Electrons at fillings 1/7, 1/4 and 2/5 of a Landau level that is 75% n = 1 and 25% n = 0, with bare Coulomb repulsion

Spin-polarized electrons on the infinite plane are confined to a Landau level that is 75% n = 1 and 25% n = 0, with ν particles per flux quantum. Lengths are in magnetic lengths ℓ, and energies in e²/ℓ. The pair potential is v(r) = 1/r, with transform v̂(k) = 2π/k. The level's form factor is F = 1 − (3/8)x, with x = k². We bound ε, the least interaction energy per particle less the uniform mean field, in this projected model.

Bounds are rounded outwards: lower ones and their terms down, and upper ones (the trial states' energies) up. Gaps and percentages come from the printed numbers.

The guiding centres Rⱼ have a structure factor s = ⟨|Σⱼ exp(ik·Rⱼ)|²⟩/N ≥ 0, averaged over angles and without the mean density's peak. Write x = k² and [f] = ∫s f exp(−x/2) dx. A particle has on average aₘ = 2ν − 2(−1)ᵐ + [Lₘ] ≥ 0 partners of relative angular momentum m, with Laguerre's Lₘ(x). The statistics make aₘ = 0 for even m. With U = (1 − (3/8)x)²/(2√x), ε = ε₀ + [U]/2, where ε₀ = −½∫U exp(−x/2) dx = −0.42104, rounded down. Since s ≥ 0, any W ≤ U has [W] ≤ [U]. A certificate is a W whose moment the constraints bound from below. Interval arithmetic proves each inequality for all x > 0.

Those are the pair constraints. For three-fermion operators O, ⟨O†O + OO†⟩ ≥ 0 gives matrix conditions on the same unknowns. T2 is for a pair with odd m and a hole with angular momentum j about it, up to some m + j. Its diagonal is aₘ/4 + [ψ] ≥ 1, where ψ = 2(i!/(i + l)!) xˡ Lᵢ⁽ˡ⁾(x)² exp(−x/2), i = min(m, j) and l = |m − j|. T1 is for three particles, up to some total angular momentum, and starts with 3a₁ + a₃ ≥ 16 − 16/(3ν).

ν = 1/7.
W = 0.289L₀ + 0.153L₁ + 0.12L₂ + 0.041L₃ + 0.015L₄ + 0.005L₅ = 0.623 − 0.601x + 0.383x²/2 − 0.151x³/6 + 0.04x⁴/24 − 0.005x⁵/120 ≤ U

x | 0.5 | 1.3 | 2 | 5.1 | 7 | 13.1
U | 0.4668 | 0.1152 | 0.0221 | 0.1844 | 0.4990 | 2.115
W | 0.3673 | 0.1146 | 0.0110 | 0.1842 | 0.4687 | 2.045

So [W] = 0.45 − 1.246ν + 0.153a₁ + 0.041a₃ + 0.005a₅, and ε ≥ −0.42104 + 0.13600 = −0.28504.

ν = 1/4. Use T2 for m = 1 and j = 2, with ψ = x(2 − x)² exp(−x/2).
W = 0.163L₀ + 0.078725L₁ + 0.0605L₂ + 0.0054L₃ + 0.0249ψ = 0.307625 − 0.215925x + 0.0767x²/2 − 0.0054x³/6 + 0.0249ψ ≤ U

x | 0.5 | 1 | 2 | 4 | 7.2 | 11.2 | 15
U | 0.4668 | 0.1953 | 0.0221 | 0.0625 | 0.5385 | 1.530 | 2.762
W | 0.2310 | 0.1443 | 0.0220 | 0.0538 | 0.5376 | 1.523 | 2.695

So [W] = 0.30365 − 0.61525ν + 0.0725a₁ + 0.0054a₃ + 0.0249(a₁/4 + [ψ] − 1), and ε ≥ −0.42104 + 0.07491 = −0.34613.

ν = 2/5.
W = 0.1374L₀ + 0.056L₁ + 0.0639L₂ + 0.0104L₃ = 0.2677 − 0.215x + 0.0951x²/2 − 0.0104x³/6 ≤ U

x | 0.5 | 1 | 2 | 2.8 | 4 | 7.2 | 10 | 15
U | 0.4668 | 0.1953 | 0.0221 | 0.0007 | 0.0625 | 0.5385 | 1.196 | 2.762
W | 0.1719 | 0.0985 | 0.0140 | 0.0004 | 0.0576 | 0.5377 | 1.139 | 1.891

So [W] ≥ 0.08337 + 0.0248a₁ + 0.0104(3a₁ + a₃ − 8/3), and ε ≥ −0.42104 + 0.04168 = −0.37936.

Upper bounds come from Hartree–Fock states. Uniform occupation gives νε₀, and each density wave adds its direct energy less its exchange.

State | ν = 1/7 | ν = 1/4 | ν = 2/5
uniform occupation | −0.0601 | −0.1052 | −0.1684
stripes | −0.2250 (period 5.8) | −0.2771 (period 4.8) | −0.3187 (period 4.4)
triangular Wigner crystal | −0.2658 | −0.3143 | −0.3367
triangular crystal of 2-particle bubbles | −0.1576 | −0.2544 | −0.3217
triangular crystal of 3-particle bubbles | – | −0.1877 | −0.2920

Optimized lower bounds follow, first from the pair constraints up to a given m, and last with one group of them left out.

Constraints | ν = 1/7 | ν = 1/4 | ν = 2/5 | Time
s ≥ 0 alone | −0.4211 | −0.4211 | −0.4211 | –
m ≤ 1 | −0.4167 | −0.4211 | −0.4211 | 0.06 s
m ≤ 3 | −0.3032 | −0.3474 | −0.3875 | 0.05 s
m ≤ 5 | −0.2842 | −0.3427 | −0.3829 | 0.06 s
m ≤ 7 | −0.2781 | −0.3427 | −0.3829 | 0.07 s
m ≤ 11 | −0.2758 | −0.3422 | −0.3814 | 0.1 s
m ≤ 15 | −0.2758 | −0.3418 | −0.3813 | 0.1 s
m ≤ 19 | −0.2757 | −0.3417 | −0.3813 | 0.1 s
pairs and T1 to 15 | −0.2757 | −0.3417 | −0.3771 | 0.2 s
pairs and T2 to 4 | −0.2757 | −0.3417 | −0.3813 | 0.2 s
pairs and T2 to 10 | −0.2757 | −0.3401 | −0.3689 | 0.3 s
pairs and T1 to 15 and T2 to 16 | −0.2755 | −0.3364 | −0.3679 | 1.1 s
m ≤ 19 without the statistics' zeros | −0.2758 | −0.3422 | −0.3871 | –
m ≤ 19 without aₘ ≥ 0 | −0.3686 | −0.3752 | −0.3844 | –

With gaps relative to the best trial state's gain over uniform occupation:
At ν = 1/7, −0.2755 ≤ ε ≤ −0.2658 (4.7%); T1 and T2 close 2.0% of the gap that pairs leave.
At ν = 1/4, −0.3364 ≤ ε ≤ −0.3143 (11%); T1 and T2 close 19% of the gap that pairs leave.
At ν = 2/5, −0.3679 ≤ ε ≤ −0.3367 (19%); T1 and T2 close 30% of the gap that pairs leave.

The first amplitudes at the relaxations' optima are uncertified, and 0 means under 0.0005.

m | 1 | 3 | 5 | 7
pseudopotential Vₘ | 0.469 | 0.304 | 0.228 | 0.191
ν = 1/7: aₘ with pair constraints | 0 | 0 | 0 | 0
with T1 and T2 | 0 | 0 | 0 | 0
in the best trial state | 0 | 0.01 | 0.10 | 0.39
ν = 1/4: aₘ with pair constraints | 0 | 0 | 0.60 | 5.27
with T1 and T2 | 0 | 0 | 2.32 | 1.00
in the best trial state | 0.06 | 0.54 | 1.42 | 1.78
ν = 2/5: aₘ with pair constraints | 0 | 2.04 | 4.33 | 0.11
with T1 and T2 | 0.12 | 2.62 | 2.15 | 1.17
in the best trial state | 0.58 | 2.01 | 2.12 | 1.28